Local energies of the spin-1 Heisenberg J₁–J₂ chain with a field along z

Each site n ∈ ℤ has a spin Sₙ of length 1 (ħ = 1), and

H = Σₙ [Sₙ·Sₙ₊₁ + 0.5 Sₙ·Sₙ₊₂ − 2 Sᶻₙ].

Bound the ground-state energy per site, e, by Barta's inequality with Jastrow functions.

Bounds are rounded outwards (lower ones down, upper ones up), but a fraction's decimal after ≈ is rounded to the nearest. Gaps come from the printed bounds.

No pattern of turns by π about z, repeating every one or two sites, makes all off-diagonal elements negative. So replace each by minus its size, which gives an energy e′ ≤ e. The gaps below include e − e′. The ground state is then nonnegative, so for any ψ > 0, e′ is an average of the local energy Hψ/ψ per site over configurations, and at least its minimum. For spins of length s and z component m, put ψ = φ Π √binomial(2s, s + m). A step from m to m ± 1 then contributes s ∓ m in place of a square root. In patterns, +, 0 and − are m = 1, 0 and −1.

For φ = 1 the local energy is −0.5 on the repeated pattern +, −1.5 on 0, 3.5 on −, −2 on +0, −2.5 on +−, −19/6 on ++− and −13/6 on +00, and a search of all patterns finds nothing lower than −19/6 ≈ −3.1667.

For φ = Πₙ u^((Sᶻₙ)²), lowering Sᶻₙ and raising Sᶻₙ₊₁ multiplies φ by u^(−2Sᶻₙ + 2Sᶻₙ₊₁ + 2); lowering Sᶻₙ and raising Sᶻₙ₊₂, by u^(−2Sᶻₙ + 2Sᶻₙ₊₂ + 2) (with the values before the move).

pattern | local energy | at u = 5/4
+ | −0.5 | −0.5000
0 | −1.5u² | −2.3438
− | 3.5 | 3.5000
+0 | −1.75 − 0.25u² | −2.1406
++− | −7/6 − 2u⁻² | −2.4467
+00 | −5/3 − 0.5u² | −2.4479
+000 | −1.25 − 0.75u² | −2.4219

Each piece of the local energy depends on at most three consecutive spins, so a configuration is a path through overlapping words, and the lowest is a cycle. The table shows a few, including the lowest from a search of them all, the pattern +00, so e ≥ −235/96 ≈ −2.4479.

For φ = Πₙ u^(SᶻₙSᶻₙ₊₁) v^(SᶻₙSᶻₙ₊₂), lowering Sᶻₙ and raising Sᶻₙ₊₁ multiplies φ by u^(−Sᶻₙ₋₁ + Sᶻₙ − Sᶻₙ₊₁ + Sᶻₙ₊₂ − 1) v^(−Sᶻₙ₋₂ + Sᶻₙ₋₁ − Sᶻₙ₊₂ + Sᶻₙ₊₃); lowering Sᶻₙ and raising Sᶻₙ₊₂, by u^(−Sᶻₙ₋₁ + Sᶻₙ₊₃) v^(−Sᶻₙ₋₂ + Sᶻₙ − Sᶻₙ₊₂ + Sᶻₙ₊₄ − 1).

pattern | local energy | at u = 11/15, v = 6/7
+ | −0.5 | −0.5000
0 | −u⁻¹ − 0.5v⁻¹ | −1.9470
− | 3.5 | 3.5000
+0 | −0.75 − 0.25v⁻¹ − uv⁻² | −2.0398
++− | −7/6 − (4/3)uv² − (2/3)u²v | −2.1923
+0+− | −0.75 − 0.25v − 0.5u²v⁻⁴ − u²v⁻² | −2.1944
++0000 | −5/6 − (1/6)u⁻² − (1/12)(u⁻¹v⁻¹ + uv⁻¹) − (1/3)(u⁻¹ + u⁻¹v) | −2.1913
+0+000+0+− | −0.85 − 0.1(u⁻²v² + v⁻²) − 0.05u⁻¹ − 0.25(v⁻¹ + uv⁻²) − 0.2u²v⁻³ − 0.4u²v⁻² | −2.1957

With words of seven spins, the search finds no cycle below the pattern +0+000+0+−, so e ≥ −2.1957.

A matrix-product state of bond dimension 32 gives e ≤ −1.454. Each row below optimizes one factor for every product of z components of its type, but for the conserved total, whose factor affects only ⟨H⟩. The factors printed above were simplified, so a row of the same type can do better. A gap is the distance to −1.454 as a fraction of |e| ≈ 1.454.

products | factors | e ≥ | gap | some lowest patterns | time
one site | 1 | −2.4475 | 68% | ++−, +00 | 0.02 s
pairs, distance ≤ 1 | 2 | −2.376 | 63% | ++−, +000, ++−0+000+0− | 0.02 s
pairs, distance ≤ 2 | 3 | −2.192 | 51% | ++−, +0+−, ++0000 | 0.03 s
pairs, distance ≤ 3 | 4 | −2.189 | 51% | ++−, +0+−, ++0000 | 0.3 s
degree ≤ 4, distance ≤ 2 | 13 | −2.180 | 50% | ++−, +0+−, +000 | 0.1 s
degree ≤ 4, distance ≤ 3 | 26 | −2.154 | 48% | ++++−−, ++0000, ++++−−−− | 2 s

So local energies and that state give −2.154 ≤ e ≤ −1.454. The lower bound comes from the optimized factors of the row “degree ≤ 4, distance ≤ 3”, by a separate certificate that is not printed. For comparison, locally translation-invariant density matrices on five spins give e ≥ −1.474 (0.4 s), a gap of 0.020, which is 35 times narrower than the 0.700 of local energies. Altogether, with those density matrices, −1.474 ≤ e ≤ −1.454.